Ground-state conditions on ⟨ZZ⟩ for the transverse-field Ising antiferromagnet on an eight-coordinated hexagonal net, J = (0.4, 1), h = 3.5

Spins 1/2 with Pauli matrices X, Y, Z sit on an infinite eight-coordinated hexagonal net. Its 3D cell has six sites (A1 to A6), and A2(0,0,1) is A2 shifted by (0,0,1) cells. Each cell's 24 bonds form two symmetry classes:
class 1, J₁ = 0.4: A1–A2, A1–A2(0,0,1), A1–A2(1,1,0), A1–A2(1,1,1), A3–A4, A3–A4(1,0,0), A3–A4(0,0,−1), A3–A4(1,0,−1), A5–A6, A5–A6(0,−1,0), A5–A6(0,0,1), A5–A6(0,−1,1) (making sheets)
class 2, J₂ = 1: A1–A4, A1–A4(1,2,0), A1–A5, A1–A5(−1,1,0), A2–A3, A2–A3(−1,1,0), A2–A6, A2–A6(−2,−1,0), A3–A6, A3–A6(−1,−2,0), A4–A5, A4–A5(−2,−1,0) (making sheets)
H = Σ J ZᵢZⱼ − h Σ Xᵢ counts each bond once, with h = 3.5. Bound z₂, the mean of ⟨ZZ⟩ over the class-2 bonds, from both sides, for every periodic state that has the least energy per site, e.

Bounds and ranges are rounded outwards (lower ends down, upper ends up). Widths and percentages come from the printed numbers.

Let z₁, z₂ be the means of ⟨ZZ⟩ over each class and x that of ⟨X⟩ over the sites. Then e = 0.8 z₁ + 2z₂ − 3.5 x. A ground state is stationary, ⟨[H, O]⟩ = 0 for any local O. It is also stable, ⟨P†[H, P]⟩ ≥ 0, as no local operator P can lower its energy (Bratteli–Kishimoto–Robinson). Both conditions are linear in the state, so they survive averaging over symmetries.

Call A1 site 0 and its neighbours A2, A2(0,0,1), A2(1,1,0), A2(1,1,1), A4, A5, A5(−1,1,0), A4(1,2,0) sites 1 to 8. Then
  [H, Z₀]/2i = 3.5 Y₀
  [H, Y₀]/2i = −3.5 Z₀ − 0.4 X₀Z₁ − 0.4 X₀Z₂ − 0.4 X₀Z₃ − 0.4 X₀Z₄ − X₀Z₅ − X₀Z₆ − X₀Z₇ − X₀Z₈
For P = aZ₀ + ibY₀, stability reads a²(3.5 x) + 2ab(3.5) + b²(3.5 x − 1.6 z₁ − 4z₂) ≥ 0 for all real a and b. So x > 0 and, since |⟨ZZ⟩| ≤ 1, the determinant gives 3.5 x² + 5.6 x ≥ 3.5. That alone proves x ≥ 0.480.
Stationarity of Y₀Z₁, with equivalent strings merged, is
  −0.4 x + 3.5 ⟨Y₀Y₁⟩ − 3.5 z₁ − 0.4 ⟨X₀Z₁Z₂⟩ − 0.4 ⟨X₀Z₁Z₃⟩ − 0.4 ⟨X₀Z₁Z₄⟩ − ⟨X₀Z₁Z₅⟩ − ⟨X₀Z₁Z₆⟩ − ⟨X₀Z₁Z₇⟩ − ⟨X₀Z₁Z₈⟩ = 0.

Any state bounds e from above. These repeat a unit along the given cell vectors, perhaps with commuting or disjoint gates on top, so that interval arithmetic can evaluate them on the infinite lattice.
optimized unit | repeated by | e ≤
six unentangled spins | (1,0,0) (0,1,0) (0,0,1) | −3.5009
six spins with 24 commuting gates exp(−iθSᶻSᶻ), one a bond, in local axes | (1,0,0) (0,1,0) (0,0,1) | −3.6419
two 12-site clusters | (2,0,0) (0,2,0) (0,0,1) | −3.5934
two 12-site clusters joined by two 4-site and three 3-site gates | (2,0,0) (0,2,0) (0,0,1) | −3.6246

The matrix ⟨P†Q⟩ over any list of operators is positive semidefinite in every state. A ground state averaged over symmetries keeps its energy, so entries can be equated under translations and 24 point operations, and many vanish or coincide by spin symmetries and time reversal. Optimizing over the remaining entries, or moments, is a semidefinite program, whose dual certificate is verified in interval arithmetic. The list is centred on A1, with 1 included, and reach is the sum of an operator's sites' distances from the centre, in bonds. This positivity uses X, Y, Z to reach 2 (147); H's own bond strings to reach 2 (10); other Pauli strings on bonds to reach 2 (80). Stability uses X, Y, Z to reach 1 (27); bond strings to reach 1 (72). The equations come from those short products O of two listed operators whose commutator needs no new moment. Each row minimizes and maximizes z₂, and also e where no trial energy is assumed.
row | constraints | moments | equations | z₂ | width, of the possible 2 | e | seconds for z₂
1 | positivity, and e at most the unentangled state's | 1026 | 0 | −0.259 to 0.011 | 14% | ≥ −3.6574 | 1
2 | positivity, and e at most the best trial state's | 1026 | 0 | −0.171 to −0.085 | 4.3% | ≥ −3.6574 | 1
3 | positivity and stationarity, with no trial state | 1026 | 18 | −0.334 to 0.736 | 54% | −3.6573 to 3.9305 | 1
4 | row 3, and stability for P on one site | 1026 | 18 | −0.179 to −0.079 | 5.0% | −3.6573 to −3.5052 | 1
5 | row 3, and stability for sums of one-site operators | 1026 | 18 | −0.152 to −0.107 | 2.3% | −3.6573 to −3.6123 | 2
6 | row 5, with bond strings in those sums | 1484 | 63 | −0.135 to −0.111 | 1.2% | −3.6572 to −3.6409 | 4
7 | row 6 without stationarity | 1484 | 0 | −0.148 to −0.108 | 2.0% | −3.6574 to −3.6387 | 4
8 | row 6, and e at most the best trial state's | 1484 | 63 | −0.135 to −0.111 | 1.2% | ≥ −3.6572 | 4
9 | row 8 with longer lists | 2465 | 63 | −0.135 to −0.111 | 1.2% | ≥ −3.6572 | 15

Row 9 takes H's own bond strings to reach 4 (90) for positivity. The trial energy alone (row 2) leaves a window of 0.086, stability and stationarity alone (row 6) leave 0.024, and together (row 8) they leave 0.024. With no wavefunction at all, the conditions prove e ≤ −3.6409, which beats the unentangled state but not the best one.

The rows' certificates aren't printed. Row 6 gives the best lower bound on e, and a trial state the best upper one. So −3.6572 ≤ e ≤ −3.6419, which is 0.1410 to 0.1563 below the unentangled state's −3.5009.
The result is −0.135 ≤ z₂ ≤ −0.111, from row 6. The unentangled state has −0.018, which is ruled out, and the best trial state has −0.109, which is ruled out. Row 8 also bounds other symmetry-averaged means:
mean | proved range
z₁ | −0.120 to −0.049
x | 0.937 to 0.965
ZZ on A1–A6 (2 steps apart) | −0.013 to 0.063
ZZ on A1–A1(1,1,0) (2 steps apart) | −0.044 to 0.103
ZZ on A1–A4(0,1,0) (3 steps apart) | −0.089 to 0.070
ZZ on A1–A4(1,0,0) (3 steps apart) | −0.107 to 0.083

At other fields, row 6 needs no trial state to give:
h | z₂ | e | width of e's range, relative to its lower end
0.5 | −0.333 to −0.010 | −1.5303 to −0.7419 | 52%
1.5 | −0.310 to −0.141 | −2.0050 to −1.7230 | 14%
2.5 | −0.234 to −0.134 | −2.7458 to −2.6759 | 2.5%
4.5 | −0.100 to −0.092 | −4.6214 to −4.6153 | 0.13%
5.5 | −0.083 to −0.078 | −5.5997 to −5.5967 | 0.054%
7.5 | −0.062 to −0.060 | −7.5739 to −7.5728 | 0.015%